Sums of squares for the gap of a 5-state chain with a matrix-product ground state

On an infinite chain with the states |0⟩, |1⟩, |2⟩, |3⟩, |4⟩, Ω has amplitudes ⋯A(s₁)A(s₂)⋯, where
A(0) = [[1,0,0], [0,1,0], [0,0,2]]
A(1) = [[0,0,1], [2,0,0], [0,1,0]]
A(2) = [[0,0,2], [0,0,0], [0,1,0]]
A(3) = [[0,0,0], [0,0,0], [1,0,0]]
A(4) = [[0,2,0], [0,0,1], [1,0,0]]
In H = Σhᵢ, each h = 2P₁ + P₂ + 3P₃ + P₄ acts on 2 adjacent sites. The P's project on the spans of these vectors:
P₁: |33⟩
P₂: |23⟩ − |24⟩ + |31⟩; |00⟩ − |13⟩ − |32⟩ − |42⟩; |23⟩ − |24⟩ − |31⟩ + |32⟩; |00⟩ + |13⟩ − |23⟩ − |32⟩ − |42⟩; |23⟩ + |24⟩ − |32⟩ − |41⟩ + |42⟩; |13⟩ + |14⟩ + |23⟩ + 2|24⟩ + |31⟩ + |32⟩ − 2|41⟩ − 2|42⟩
P₃: |02⟩ + |43⟩ − |44⟩; |02⟩ + |10⟩ − |20⟩ − |34⟩ − 2|43⟩; 2|01⟩ − |02⟩ − |10⟩ + |20⟩ − |43⟩ − |44⟩; |02⟩ − |10⟩ − |20⟩ − 2|34⟩ + 2|44⟩
P₄: |03⟩ − |21⟩ + |22⟩; |03⟩ − 2|30⟩; |11⟩ − |12⟩ − |21⟩ − |30⟩ + |40⟩; 2|04⟩ − |21⟩ − |30⟩ − |40⟩; |03⟩ − 2|11⟩ − |22⟩ + 2|40⟩
Bound the bulk gap Δ.

All bounds are rounded outwards (lower ones down, upper ones up). The factor after “at least” comes from the printed bounds, and is rounded down.

The entries of A(s₁)A(s₂) give the 2-site states that occur in Ω:
(1,1): |00⟩ + |13⟩ + |14⟩ + 2|23⟩ + 2|24⟩ + 4|41⟩
(1,2): 2|04⟩ + |11⟩ + |12⟩ + 2|21⟩ + 2|22⟩ + 2|40⟩
(1,3): |01⟩ + 2|02⟩ + 2|10⟩ + 4|20⟩ + 2|44⟩
(2,1): 2|01⟩ + 2|10⟩ + |43⟩ + |44⟩
(2,2): |00⟩ + 4|14⟩ + |41⟩ + |42⟩
(2,3): |04⟩ + 2|11⟩ + 4|12⟩ + 2|40⟩
(3,1): 2|03⟩ + 2|04⟩ + 2|11⟩ + 2|21⟩ + |30⟩ + |40⟩
(3,2): 2|01⟩ + 2|02⟩ + |10⟩ + |20⟩ + 2|34⟩ + 2|44⟩
(3,3): 4|00⟩ + |14⟩ + |24⟩ + |31⟩ + 2|32⟩ + |41⟩ + 2|42⟩
They span 9 of 25 dimensions. Products of length 2 span all 3×3 matrices and 3 sites have exactly 9 zero-energy states. So on any longer stretch those differ only by their end indices, and Ω is the infinite chain's only one.

The transfer map E(X) = ΣA(s)XA(s)ᵀ is [[1,4,5], [4,1,1], [2,2,4]] on X₁₁,X₂₂,X₃₃ and [[1,2,2], [2,2,1], [2,3,2]] on X₁₂,X₂₃,X₃₁ (likewise transposed). From (x + 3)(x − 1)(x − 8)(x³ − 5x² − 3x − 1)² = 0 its top eigenvalue is λ = 8, with left eigenvector L = diag(2, 2, 3) and right R = diag(13, 9, 11). The next in modulus is 5.57, so the correlation length is 2.76.

One site has density matrix [[176,0,0,0,0], [0,153,71,0,0], [0,71,115,0,0], [0,0,0,39,39], [0,0,0,39,133]]/616. A single mode Σₓe^(ikx)(Oₓ − ⟨O⟩)Ω is orthogonal to Ω, so Δ is at most its energy f/S, where f and S are the Fourier sums over all x of ⟨O₀†HOₓ⟩ and of the connected Cₓ = ⟨O₀†Oₓ⟩. Cₓ and S come from unrounded values. The 9 best distinct bounds from the |s⟩⟨t| (all of these have ⟨O⟩ = 0), with k the best multiple of π/2 or π/3 for each O:
O | C₀, C₁, C₂ | f | k | S | Δ ≤
|0⟩⟨1| | 153/616, 101/2464, 0.0292 | 0.4652 − 0.03636 cos k | 0 | 0.5217 | 0.823
|0⟩⟨2| | 115/616, 115/2464, 13/616 | 0.3392 + 0.01294 cos k | 0 | 0.4306 | 0.818
|0⟩⟨3| | 39/616, 39/2464, 39/9856 | 0.108 + 0.0126 cos k | 0 | 0.121 | 0.997
|0⟩⟨4| | 19/88, 97/2464, 0.0331 | 0.442 − 0.0267 cos k | 0 | 0.514 | 0.808
|1⟩⟨0| | 2/7, 101/2464, 0.0292 | 0.518 − 0.181 cos k | 0 | 0.559 | 0.603
|1⟩⟨3| | 39/616, 0, 39/9856 | 0.0854 − 0.0306 cos k | 0 | 0.0906 | 0.605
|1⟩⟨4| | 19/88, 19/448, 0.0307 | 0.3133 − 0.04499 cos k | 0 | 0.5024 | 0.535
|2⟩⟨0| | 2/7, 115/2464, 13/616 | 0.487 − 0.117 cos k | 0 | 0.530 | 0.699
|2⟩⟨4| | 19/88, 3/224, 0.0170 | 0.313 − 0.0493 cos k | 0 | 0.352 | 0.750
Optimizing a plane wave of one tensor B that replaces the A's on 1, 2, 3 sites (36, 180, 900 parameters, 7 s) gives Δ ≤ 0.0548, 0.0441, 0.0421 at k = 0.

Lower bounds. Let εₘ be the least nonzero level of m consecutive terms with open ends. Terms more than 1 apart commute, so their products are ≥ 0, and ‖h‖ ≤ 3. Squaring the block and adding its translates, as Knabe did, then gives Δ ≥ (mεₘ − 3)/(m − 1), which no length below makes positive. More flexibly, a semidefinite program makes Σᵢⱼhᵢhⱼ/(m − |i − j|) − γΣhᵢ/m + Y⊗1 − 1⊗Y ≥ 0 on the block, where Y acts on the excited states of m − 1 terms, within each class of strings that they connect. Over all translates Y cancels and only distant products are missing, so H² ≥ γH and Δ ≥ γ.
m | largest matrix | εₘ ≥ | unknowns in Y | γ | seconds
2 | 42 | 0.1171 | 47 | fails (≈ −0.68) | 0.08
3 | 209 | 0.1240 | 2264 | fails (≈ −0.027) | 7

So Δ ≤ 0.0421, and none of these lower bounds is positive. The level ε₃ exceeds Δ by a factor of at least 2.9. A ring of 6 sites has gap 0.0343 (uncertified).